The order of the low levels of LiHeH₂⁵⁺ (line with spacings R, 3R/2 and R, R = 1.25 bohr)

Two electrons move in the continuum around fixed nuclei: Li, He, H(1) and H(2) lie on a line in that order, with spacings R, 3R/2 and R, where R = 1.25. In atomic units Ĥ = h₁ + h₂ + 1/r₁₂, with h = −∇²/2 − 3/r_Li − 2/r_He − 1/r_H(1) − 1/r_H(2). Energies omit the nuclear repulsion, 1/1.25 + 6/1.25 + 2/1.875 + 2/3.125 + 3/3.125 + 3/4.375 ≈ 8.952. The point group is C∞v, of whose rotations about the z axis only multiples of 45° are used to sort the states. Levels are numbered 1¹Σ⁺, 2¹Σ⁺, … in each sector. How much of their order can be proved?

Bounds are rounded outwards (lower ones down, upper ones up). Gaps come from the printed numbers.

The states of h below −1.52 are counted by the eigenvalues above 1 of its Birman–Schwinger kernel. Expanding that in 1540 Sturmians, with a bound on the rest, shows that eigenvalue number 18 is at most 0.981, so there are only 17: 7×σ + 4×π + δ. Gaussian orbitals |i⟩ approximate those, and 4×σ + 2×π more allow for correlation. Bounds on their residuals prove h ≥ Σ eᵢ|i⟩⟨i| − 1.52(1 − P), where P projects on all 25. These are the main ones used below, with their radius about the centre of charge, their mean inverse distance from each kind of centre (which shows where they sit) and their e:

orbital | √⟨r²⟩ | ⟨1/r_Li⟩ | ⟨1/r_He⟩ | ⟨1/r_H(1)⟩ | ⟨1/r_H(2)⟩ | e
1σ | 1.43 | 2.83 | 0.95 | 0.34 | 0.24 | −6.754
2σ | 0.934 | 1.09 | 2.08 | 0.52 | 0.31 | −4.845
3σ | 1.99 | 0.40 | 0.62 | 1.27 | 0.75 | −3.125
1π | 1.65 | 0.84 | 0.79 | 0.38 | 0.26 | −3.037
4σ | 2.4 | 0.78 | 0.56 | 0.35 | 0.29 | −2.542
5σ | 2.3 | 0.61 | 0.66 | 0.60 | 0.72 | −2.280

Without repulsion a configuration has its bare energy, the sum of its e. A state with an electron outside P is only known to lie above −6.754 − 1.52 = −8.274, a ceiling on every bound from these orbitals. Bazley's projection restores part of the repulsion: by Cauchy–Schwarz, 1/r₁₂ is at least the operator that is (Q r₁₂ Q)⁻¹ on a set Q of configurations and 0 elsewhere, so that replacement lowers every level. Here Q holds all 625 products, and the true Ĥ in the same space gives upper bounds (18 s). Each gap is relative to the level's distance below the one-electron ion at −6.750.

level | leading configuration (uncertified) | its bare energy | lower | upper | gap
1¹Σ⁺ | (1σ)² 92% | −6.754 − 6.754 = −13.508 | −12.058 | −11.935 | 2.4%
1³Σ⁺ | 1σ 2σ 99% | −6.754 − 4.845 = −11.599 | −10.853 | −10.834 | 0.47%
2¹Σ⁺ | 1σ 2σ 89% | −6.754 − 4.845 = −11.599 | −10.566 | −10.460 | 2.9%
2³Σ⁺ | 1σ 3σ 97% | −6.754 − 3.125 = −9.879 | −9.512 | −9.504 | 0.29%
3¹Σ⁺ | 1σ 3σ 94% | −6.754 − 3.125 = −9.879 | −9.492 | −9.475 | 0.62%
1³Π | 1σ 1π 95% | −6.754 − 3.037 = −9.791 | −9.100 | −9.079 | 0.90%
1¹Π | 1σ 1π 90% | −6.754 − 3.037 = −9.791 | −9.039 | −9.002 | 1.6%
3³Σ⁺ | 1σ 4σ 84% | −6.754 − 2.542 = −9.296 | −8.744 | −8.718 | 1.3%
4¹Σ⁺ | 1σ 4σ 70% | −6.754 − 2.542 = −9.296 | −8.709 | −8.669 | 2.1%
5¹Σ⁺ | 1σ 5σ 45% | −6.754 − 2.280 = −9.034 | −8.610 | −8.535 | 4.2%
4³Σ⁺ | 1σ 5σ 75% | −6.754 − 2.280 = −9.034 | −8.591 | −8.562 | 1.6%

The same calculation puts every other level at −8.533 or above, so exactly 5·1 + 1·2 + 4·3 + 1·6 = 25 states lie lower, counting each level's spin and spatial degeneracy. The proved order is 1¹Σ⁺ < 1³Σ⁺ < 2¹Σ⁺ < 2³Σ⁺ < 3¹Σ⁺ < 1³Π < 1¹Π < 3³Σ⁺ < 4¹Σ⁺ < {5¹Σ⁺, 4³Σ⁺}, with overlapping enclosures in braces.

Separate Temple–Lehmann bounds with correlated Gaussians narrow 1¹Σ⁺ to [−11.9441438, −11.9441126], 1³Σ⁺ to [−10.8350834, −10.8350213] and 1³Π to [−9.083289, −9.082460].

Where one configuration makes up at least half of both a triplet and a singlet of the same symmetry, the best of these enclosures test Hund's rule. The means are those of the pure configuration in each spin:

configuration | levels | ⟨r₁₂⟩ | ⟨1/r₁₂⟩ | singlet − triplet | lower level
1σ 2σ | 1³Σ⁺, 2¹Σ⁺ | 1.45, 1.22 | 0.779, 1.16 | [0.2690213, 0.3750834] | triplet
1σ 3σ | 2³Σ⁺, 3¹Σ⁺ | 3.00, 2.98 | 0.388, 0.419 | [0.012, 0.037] | triplet
1σ 1π | 1³Π, 1¹Π | 1.57, 1.45 | 0.755, 0.893 | [0.043460, 0.081289] | triplet
1σ 4σ | 3³Σ⁺, 4¹Σ⁺ | 1.95, 1.92 | 0.620, 0.738 | [0.009, 0.075] | triplet